Bounds on the spread of a π₁ hole in 2-borylpyridine

2-Borylpyridine, C₅H₆BN, is the planar ring N–C(BH₂)–CH–CH–CH–CH, numbered 1 to 6 in that order, with B7 on C2. The ring atoms lie on a circle in the yz plane, with z pointing from its centre to N1 and numbers increasing from +z towards +y, and outside bonds are radial (120° angles within substituents). It has N1–C2 = 1.36, C2–C3 = 1.41, C3–C4 = 1.40, C4–C5 = 1.39, C5–C6 = 1.41, C6–N1 = 1.32, C2–B7 = 1.55, B–H = 1.19 and C–H = 1.09 Å. Ĥ is the Coulomb Hamiltonian of 6 π electrons (42 more are frozen) in 7 orbitals: π₁² π₂² π₃² of Hartree–Fock (RHF) in cc-pVDZ, and the 4 virtual π combinations closest to the STO-3G space. Its rounded integrals define a finite-basis problem, not the continuum one. Energies are in eV, with totals counted from E(RHF) = −271.965 Eh. The Fock levels are π₁ −14.65 (26% on N1), π₂ −10.40 (37% on C4), π₃ −9.56 (27% on C2), π₄ 3.79 (46% on B7), π₅ 5.94 (30% on C6), π₆ 8.14 (42% on B7) and π₇ 12.51 (23% on C2). Percentages are uncertified weights of orbitals on atoms and, below, of vectors in excitations i → a of the RHF determinant (only the largest are listed).

ψ is the lowest of 490 ¹A′ states (in Cs). An electron is suddenly removed from π₁. Bound the probability F(t) that the ion is left less than t above ψ, from k Lanczos steps on the normalized hole state. Their diagonal and off-diagonal elements a_k and b_k are fixed by its first 2k energy moments (ψ comes from an untimed, verified diagonalization). Bounds are rounded outwards. Widths are taken from the printed bounds; other table entries, intermediate steps and diagnostics use unrounded values.

The π₁ spin orbital has occupation 0.9808, and its hole spreads over 490 ²A″ states with mean a₁ = 15.056, against Koopmans' 14.65. The variance, b₁² = 3.132², is 15% π₂² → π₅, 12% π₂ π₃ → π₄ and 11% π₃² → π₅. By Cantelli, F(11) ≤ 3.132²/(3.132² + 4.056²) ≈ 0.374 and F(23) ≥ 7.944²/(3.132² + 7.944²) ≈ 0.865.

With a₂ = 21.599 and b₂ = 6.493, the orthonormal polynomials at t = 17 are p₁ = 1.944/3.132 = 0.6207 and p₂ = (−4.599×0.6207 − 3.132)/6.493 = −0.9220. So a line at 17 can hold at most 1/(1 + 0.6207² + 0.9220²) ≈ 0.448. It does so when the Lanczos matrix is extended to 3×3 with the diagonal element 17 − 6.493×0.6207/(−0.9220) ≈ 21.4, which gives the rounded weights 0.5237 at 12.7, 0.4474 at 17 and 0.0289 at 28.4. By the Chebyshev–Markov–Stieltjes inequalities, its weight below t, without and with that line, encloses the true one: F(17) is in [0.523, 0.972]. No gap is needed.

The chain goes on with (a, b) = (31.3, 7.0), (38.8, 11.6), …, and 32 steps take 6 ms. The table bounds F(t), and its last row the most that any cell of a fine partition of the energy axis can hold:
t | k = 1 | k = 2 | k = 4 | k = 8 | k = 16 | k = 32
11 | [0, 0.374] | [0, 0.188] | [0, 0.014] | [0, 0.001] | [0, 0.001] | [0, 0.001]
13 | [0, 0.700] | [0, 0.633] | [0, 0.458] | [0, 0.068] | [0, 0.006] | [0, 0.001]
14 | [0, 0.899] | [0, 0.893] | [0.378, 0.768] | [0.696, 0.730] | [0.722, 0.726] | [0.724, 0.725]
15 | [0, 1] | [0.120, 0.944] | [0.622, 0.781] | [0.717, 0.733] | [0.723, 0.727] | [0.724, 0.725]
16 | [0.083, 1] | [0.350, 0.960] | [0.678, 0.799] | [0.721, 0.739] | [0.724, 0.730] | [0.724, 0.727]
17 | [0.277, 1] | [0.523, 0.972] | [0.700, 0.833] | [0.722, 0.756] | [0.724, 0.744] | [0.728, 0.733]
19 | [0.613, 1] | [0.707, 0.989] | [0.725, 0.975] | [0.727, 0.969] | [0.734, 0.947] | [0.743, 0.857]
23 | [0.865, 1] | [0.865, 1] | [0.953, 0.995] | [0.967, 0.992] | [0.973, 0.989] | [0.976, 0.986]
any one line | ≤ 1 | ≤ 0.91 | ≤ 0.76 | ≤ 0.73 | ≤ 0.73 | ≤ 0.73

Diagonalization (uncertified) finds the main lines 0.72 at 13.30 (70% π₁ hole), 0.0087 at 17.42 (23% π₂ π₃ → π₅), 0.012 at 18.78 (33% π₂ π₃ → π₅) and 0.21 at 19.17 (20% π₂² → π₅). The widest interval left, at t = 19, is 0.17 eV from the line at 19.17. By k = 32, at least 27% of the π₁ hole is provably outside its strongest line.

For each hole, the same bounds on F at a window's two ends bound the weight in it:
hole | occupation | a₁ | b₁ | k | heaviest Ritz line | window | weight in it
π₁ | 0.981 | 15.06 | 3.13 | 32 | 0.724 at 13.30 | 11 to 15 | [0.724, 0.725]
π₂ | 0.960 | 11.16 | 3.20 | 32 | 0.930 at 10.33 | 8 to 12 | [0.930, 0.931]
π₃ | 0.961 | 10.28 | 2.84 | 32 | 0.953 at 9.68 | 8 to 12 | [0.952, 0.953]